A Peierls distortion of the attractive Hubbard model on the chain of edge-sharing hexagons at n = 1/4

Spin-½ electrons move on an infinite one-dimensional lattice with sites A, B, C, D, E, F, G and L in each cell. Each cell's bonds, with the far end's cell offset in brackets, are of two types:
  α (legs): A–B, B–E, C–D, D–G, E–F, G–L, F–A(1), L–C(1)
  β (rungs): A–C, E–G
Coordination numbers are 3 for A, C, E and G, and 2 for B, D, F and L.

  H = −Σ_bonds t T_ij + Σ_sites U d_i,

with T_ij = Σ_σ (c†_iσ c_jσ + h.c.), n_i = n_i↑ + n_i↓ and d_i = n_i↑ n_i↓. Here t = 1 and U = −4. There are n = 1/4 electrons per site, or 2 per cell, and e is the ground-state energy per site. A static distortion multiplies t by 1 + u on A–B, B–E, G–L and L–C(1), and by 1 − u on C–D, D–G, E–F and F–A(1), at an elastic cost Ku² per site, with |u| ≤ 1. For which K does the minimum of Φ = e(u) + Ku² provably lie at u ≠ 0, and where?

Bounds on e, Φ and |u| are rounded outwards (lower ones down, upper ones up), and the limits on K down; a tiny safety margin can shift even round values. Gaps come from the printed numbers.

Lower bounds come from Anderson's argument. In a symmetry-averaged state equivalent terms have equal means, so one cell of H − μ Σ n_i has the same mean as any cluster operator h with the same total coefficient for each type of term. That mean is at least the lowest level of h over all particle numbers. The equivalent sites are A ~ C ~ E ~ G and B ~ D ~ F ~ L. At u ≠ 0 only the symmetries that keep the distortion count, so some types split. The coefficients are optimized on the sites B0 E0 F0 G0, and then on B0 E0 F0 G0 L0 A1 B1 C1, there with T_ij and S_i·S_j allowed on further pairs (S_i the spin at i), in 6 s a point. Sites are named by position, so B1 is site B of cell 1. Upper bounds are from matrix-product states of bond dimension up to 56. The gap between the two is given relative to the energy 0.2645 that the undistorted trial state gains over uncorrelated sites, filled at random so as to minimize just the on-site terms. At u = 0 these have energy −0.5000.

At u = 0, with sites numbered from 1 as listed, the coefficients on four sites, at μ = −3.38, round to
  h = −8(T_12 + T_23)/2 − 2 T_24 − 17.2 d_2 + 1.2 d_4 − 16(d_1 + d_3)/2 + 13.03 n_2 + 0.49 n_4 + 13.52(n_1 + n_3)/2.
With 0, 1, 2, … electrons the lowest levels are about 0.000, 0.007, 0.017, 1.20, 2.93, 6.25, 7.80, 18.19, 22.08. The proved minimum gives e ≥ [−0.0001 − 3.38 × 2]/8 ≥ −0.8451. A separate certificate, not shown, has less rounded coefficients, and its own minimum over all particle numbers gives −0.8441.

At u = 0.5, the coefficients on four sites, at μ = −3.67, round to
  h = −6 T_12 − 2 T_23 − 2 T_24 − 17.25 d_2 + 1.25 d_4 − 8 d_1 − 8 d_3 + 14.22 n_2 + 0.46 n_4 + 7.34 n_1 + 7.34 n_3.
The levels are about 0.000, 0.004, 0.005, 0.96, 2.67, 7.50, 9.18, 21.62, 26.72. The proved minimum gives e ≥ [−0.0001 − 3.67 × 2]/8 ≥ −0.9176. A separate certificate with less rounded coefficients gives −0.9173.

The table's other lower bounds, including all those on 8 sites, come from separate certificates that are not shown. Unless stated otherwise, what follows uses the better lower bound in each row.
u | lower bound, 4 sites | lower bound, 8 sites | upper bound | gap
0 | −0.8441 | −0.7937 | −0.7645 | 11%
0.1 | −0.8476 | −0.7977 | – | –
0.2 | −0.8579 | −0.8042 | −0.7811 | 8.7%
0.3 | −0.8737 | −0.8171 | −0.7988 | 6.9%
0.4 | −0.8938 | −0.8352 | −0.8205 | 5.6%
0.5 | −0.9173 | −0.8572 | −0.8450 | 4.6%
0.6 | −0.9434 | −0.8821 | −0.8715 | 4.0%
0.8 | −1.0016 | −0.9380 | −0.9291 | 3.4%
1 | −1.0658 | −1.0001 | – | –

The lattice distorts if some trial state has Φ below the lower bound at u = 0:
  u = 0.2: −0.7811 is too high
  u = 0.3: (−0.7937 + 0.7988)/0.3² proves it for K < 0.056
  u = 0.4: (−0.7937 + 0.8205)/0.4² proves it for K < 0.167
  u = 0.5: (−0.7937 + 0.8450)/0.5² proves it for K < 0.205
  u = 0.6: (−0.7937 + 0.8715)/0.6² proves it for K < 0.216
  u = 0.8: (−0.7937 + 0.9291)/0.8² proves it for K < 0.211
So u ≠ 0 for every K < 0.216. The bound from four sites would reach K < 0.132. If the trial energy at u = 0 were exact, the limit would be 0.415.

A symmetry reverses u, and e is concave in u since H is linear in it. So between grid points e lies above the chords of the lower bounds. At K = 0.17 the best trial state has Φ ≤ −0.9291 + 0.17 × 0.8² ≤ −0.8203.
range of u | slope of the chord | Φ is at least | verdict
0 to 0.1 | −0.04 | −0.7960 | excluded
0.1 to 0.2 | −0.065 | −0.7975 | excluded
0.2 to 0.3 | −0.129 | −0.8018 | excluded
0.3 to 0.4 | −0.181 | −0.8080 | excluded
0.4 to 0.5 | −0.22 | −0.8147 | excluded
0.5 to 0.6 | −0.249 | −0.8209 | possible
0.6 to 0.8 | −0.2795 | −0.8292 | possible
0.8 to 1 | −0.3105 | −0.8314 | possible
Solving for the crossings, and rounding outwards, leaves 0.58 ≤ |u| ≤ 1.

At K = 0.12, u = 0.8 gives Φ ≤ −0.8523, which leaves 0.7 ≤ |u| ≤ 1. At K = 0.3, u = 0.4 gives Φ ≤ −0.7725, which leaves |u| ≤ 0.62. At K = 1, u = 0 gives Φ ≤ −0.7645, which leaves |u| ≤ 0.2.